Weighted Anderson clusters for the spin-½ Heisenberg chain of linear tetramers

Each cell n ∈ ℤ has spins aₙ, bₙ, cₙ and dₙ of length ½ (ħ = 1), and

H = Σₙ [aₙ·bₙ + cₙ·dₙ + 0.5 bₙ·cₙ − 0.5 dₙ·aₙ₊₁].

Bound the ground-state energy per cell, e, by sharing each coupling among its copies in a finite cluster, equally and then optimally.

Gaps and percentage ranges come from the printed, rounded bounds, and the ranges are rounded outwards (lower ends down, upper ends up).

If the translates of K add up to H, then e is at least K's lowest level. All bounds are verified and rounded outwards. On the consecutive sites a₁, b₁, c₁, d₁, a₂ (written a₁…a₂), equal shares give

K = a₁·b₁ + c₁·d₁ + (1/2) b₁·c₁ − (1/2) d₁·a₂.

The sectors of K begin at −1.56402 for total spin ½ (5 multiplets), −0.787 for 3/2 (4) and 0.5 for 5/2 (1). So e ≥ −1.565.

On a₁…b₂, equal shares give

K = (1/2) (a₁·b₁ + a₂·b₂ + b₁·c₁) + c₁·d₁ − (1/2) d₁·a₂.

The sectors of K begin at −1.56402 for total spin 0 (5 multiplets), −1.131 for 1 (9), −0.653 for 2 (5) and 0.5 for 3 (1). So e ≥ −1.565.

The lowest multiplet has ⟨a₁·b₁⟩ = −0.720 and ⟨a₂·b₂⟩ = −0.733. To first order, moving part of a positive coupling to a copy with a higher mean raises the level. Optimizing and rounding gives

K = 0.75 a₁·b₁ + 0.25 a₂·b₂ + c₁·d₁ + 0.5 b₁·c₁ − 0.5 d₁·a₂.

The sectors of K begin at −1.5624 for total spin 0, −1.323 for 1, −0.690 for 2 and 0.5 for 3. The lowest is a root of 32λ³ + 48λ² − 14λ − 17. So e ≥ −1.563.

Matrix-product states of bond dimension χ give e ≤ −1.516 (χ = 2), −1.547574 (χ = 4) and −1.547639 (χ = 8 to 48). For 13 of the 36 clusters tried, picked by their results, the table has the lower bound with equal shares, that level's total spin, and the bound with optimized shares. A gap is the distance to −1.547639 as a fraction of |e| ≈ 1.547639.

cluster | spins | states | equal shares | total spin | gap | optimized | gap | time
a₁…a₂ | 5 | 32 | −1.565 | ½ | 1.1% | −1.565 | 1.1% | 0.01 s
b₁…c₂ | 6 | 64 | −1.5500 | 1 | 0.15% | −1.5500 | 0.15% | 0.01 s
a₁…c₂ | 7 | 128 | −1.566 | ½ | 1.2% | −1.54850 | 0.056% | 0.03 s
a₁…d₂ | 8 | 256 | −1.564 | 0 | 1.1% | −1.54850 | 0.056% | 0.04 s
a₁…a₃ | 9 | 512 | −1.5559 | ½ | 0.53% | −1.54785 | 0.014% | 0.07 s
a₁…b₃ | 10 | 1024 | −1.55741 | 0 | 0.63% | −1.54785 | 0.014% | 0.1 s
b₁…c₃ | 10 | 1024 | −1.5517 | 0 | 0.26% | −1.54785 | 0.014% | 0.1 s
c₁…d₃ | 10 | 1024 | −1.55741 | 0 | 0.63% | −1.54785 | 0.014% | 0.1 s
d₁…a₄ | 10 | 1024 | −1.5497 | 1 | 0.13% | −1.547730 | 0.0059% | 0.08 s
c₁…a₄ | 11 | 2048 | −1.5568 | ½ | 0.59% | −1.547708 | 0.0045% | 0.3 s
b₁…a₄ | 12 | 4096 | −1.5574 | 1 | 0.63% | −1.547681 | 0.0027% | 0.4 s
a₁…a₄ | 13 | 8192 | −1.5532 | ½ | 0.36% | −1.547676 | 0.0024% | 0.5 s
b₁…c₄ | 14 | 16384 | −1.5520 | 1 | 0.28% | −1.547663 | 0.0016% | 1 s

So −1.547663 ≤ e ≤ −1.547639. The lower bound comes from the row b₁…c₄, by a separate certificate that is not printed. Optimized, a₁…c₂ already beats the −1.5497 of ten spins with equal shares. On c₁…a₄ optimizing gains 0.009092. With the rest kept equal, reweighting aₙ·bₙ and cₙ·dₙ alone recovers 96% of the unrounded gain; bₙ·cₙ alone, under 0.1%; dₙ·aₙ₊₁ alone, 32% (separate gains need not add up).

On b₁…c₄, the rounded shares below, listed from left to right, prove e ≥ −1.547706. This cluster's −1.547663 in the table above uses the shares before rounding. At the optimum, some state of the lowest level gives all copies of a term one mean. The means are uncertified.

term | copies' means at equal shares | new shares | common mean at the optimum | trial state
aₙ·bₙ | −0.73, −0.73, −0.70 | 0.34, 0.51, 0.15 | −0.725 | −0.725
cₙ·dₙ | −0.70, −0.73, −0.73 | 0.15, 0.5, 0.35 | −0.725 | −0.725
bₙ·cₙ | −0.18, −0.08, −0.08, −0.18 | 0.04, 0.21, 0.21, 0.04 | −0.114 | −0.114
dₙ·aₙ₊₁ | 0.08, 0.08, 0.08 | −0.12, −0.26, −0.12 | 0.079 | 0.079

The classical energy is −0.75, so fluctuations deepen it by 106.3 to 106.4%. Linear spin-wave theory gives −1.2775, above [−1.547663, −1.547639].

With coupling J on dₙ·aₙ₊₁, the cluster a₁…b₂ has these rounded best shares. The upper bounds use χ ≤ 16.

J | equal-share bound | shares of aₙ·bₙ | e ≥ | e ≤
−0.25 | −1.544 | 1, 0 | −1.5372 | −1.5320
−0.75 | −1.594 | 0.5, 0.5 | −1.594 | −1.571
−1 | −1.630 | 0.4, 0.6 | −1.629 | −1.601
−1.5 | −1.716 | 0.25, 0.75 | −1.710 | −1.675